Freezing one spin at a time: a lower bound for a C₁₀H₁₀ dianion with one triangle in the Hubbard model

The neutral parent is C₁₀H₁₀, with the SMILES C=CC=CC(C=C)=C1C=C1. Its 10 carbons, numbered in that order, have one π orbital each, and the 10 bonds are 1–2–…–7, 8–9–10, 5–8 and 8–10. The Hamiltonian is H = −t Σ hᵢⱼ + U Σ nᵢ↑nᵢ↓, where hᵢⱼ = Σσ (c†ᵢσ cⱼσ + h.c.) hops along a bond. Here t = 1 and U = 3, so energies are in units of t.

We bound E₀, the lowest energy of this finite lattice model with 12 π electrons, from below using only 10×10 matrices.

Bounds are rounded outwards (lower ones down, upper ones up), unless marked “about”. Gaps and percentages come from the printed numbers.

The Hückel levels are −2.324, −1.725, −1.381, −0.769, −0.105, 0.707, 1 (twice), 1.530 and 2.067, so 12 free electrons close a shell below a gap of 0.293. Minimizing the one-body part and the interaction separately gives about −5.19. From above, the best determinant found, with Sᶻ = 1, gives −0.956 and a Lanczos vector of spin 1 over 44,100 determinants gives E₀ ≤ −1.791, a correlation energy of 0.835.

Every multiplet has a state with six electrons of each spin. Write H = H↑ + H↓, where H↑ has the up spins' one-body terms and half of the interaction. The down electrons don't move in H↑ (a Falicov–Kimball model), so its minimum is found by freezing them on six atoms, raising those by 1.5, and filling the lowest six levels. H↓ has the same minimum. There are 210 patterns, in 154 symmetry classes, and all were bounded in interval arithmetic in <0.01 s. These are the lowest eight and the highest two. A bond is cut if just one of its ends holds a frozen electron.

frozen on | equivalent patterns | bonds cut | moving electrons there | energy ≥
{3, 5, 6, 8, 9, 10} | 1 | 4 | 2.45 | −1.5303
{2, 5, 6, 8, 9, 10} | 1 | 4 | 2.46 | −1.5302
{2, 3, 6, 8, 9, 10} | 1 | 5 | 2.48 | −1.4983
{2, 4, 5, 8, 9, 10} | 1 | 4 | 2.41 | −1.4657
{3, 4, 6, 8, 9, 10} | 1 | 5 | 2.46 | −1.4542
{2, 3, 5, 8, 9, 10} | 1 | 4 | 2.47 | −1.4486
{3, 6, 7, 8, 9, 10} | 1 | 4 | 2.51 | −1.4383
{2, 6, 7, 8, 9, 10} | 1 | 4 | 2.51 | −1.4201
{1, 2, 3, 4, 6, 7} | 1 | 2 | 2.79 | −0.7246
{1, 3, 4, 7, 9, 10} | 1 | 6 | 2.81 | −0.6689

With {3, 5, 6, 8, 9, 10} frozen, the filled levels are −1.356, −1.004, −0.500, −0.460, 0.652 and 1.137, and the next is 2.237. Before rounding, the filled levels add up to the table's first energy, so E₀ ≥ 2×(−1.5303) = −3.0606. That closes 63% of the distance from −5.19 to the upper bound and leaves 152% of the correlation energy.

Nothing yet makes the frozen and the moving electrons share one density, as the two spins do at Sᶻ = 0 in any multiplet. Adding Σ wᵢ(nᵢ↑ − nᵢ↓) to H↑ and subtracting it from H↓ leaves H unchanged, and keeps the halves mirror images. A moving electron now pays wᵢ and a frozen one −wᵢ. The table gives mean densities per spin and atom for the pattern above, each rounded on its own, and tuned values of w, with w₁ = 0.

equivalent atoms | frozen | moving | trial state | w
1 | 0 | 0.97 | 0.62 | 0
2 | 0 | 0.83 | 0.60 | −0.12
3 | 1 | 0.34 | 0.63 | −0.11
4 | 0 | 0.84 | 0.62 | −0.06
5 | 1 | 0.57 | 0.61 | −0.09
6 | 1 | 0.42 | 0.54 | −0.11
7 | 0 | 0.90 | 0.55 | −0.02
8 | 1 | 0.38 | 0.57 | −0.23
9, 10 | 1 | 0.36 | 0.63 | −0.14

lowest patterns now | bonds cut | filled levels' sum ≥ | Σw over the pattern | energy ≥
{1, 3, 4, 5, 6, 7} | 3 | −1.5975 | −0.39 | −1.2075
{3, 5, 6, 8, 9, 10} | 4 | −2.0265 | −0.82 | −1.2065
{1, 2, 3, 4, 5, 7} | 3 | −1.6047 | −0.4 | −1.2047
{3, 6, 7, 8, 9, 10} | 4 | −1.9547 | −0.75 | −1.2047
{1, 2, 4, 6, 7, 8} | 7 | −1.7440 | −0.54 | −1.2040
{2, 4, 5, 6, 7, 9} | 6 | −1.7431 | −0.54 | −1.2031

So E₀ ≥ 2×(−1.2075) = −2.4150, and the gap shrinks by 51%, to 75% of the correlation energy. For other U and electron numbers N the same steps give:

U | N | a lowest pattern at w = 0 | bonds cut | E₀ ≥ | with tuned w | E₀ ≤ (determinant)
−4 | 12 | {1, 3, 5, 7, 9, 10} | 9 | −29.756 | −29.506 | −28.013
0.5 | 12 | {2, 5, 6, 8, 9, 10} | 4 | −9.706 | −9.376 | −9.299
2 | 12 | {2, 5, 6, 8, 9, 10} | 4 | −5.586 | −5.012 | −4.095
4 | 12 | {3, 5, 6, 8, 9, 10} | 4 | −0.668 | −0.011 | 1.868
8 | 12 | {4, 5, 6, 8, 9, 10} | 2 | 8.101 | 8.771 | 11.303
16 | 12 | {4, 5, 6, 8, 9, 10} | 2 | 24.438 | 25.197 | 27.826
3 | 10 | {2, 4, 6, 8, 9} | 9 | −7.665 | −7.238 | −5.490
3 | 14 | {2, 3, 4, 5, 8, 9, 10} | 2 | 3.362 | 3.852 | 4.692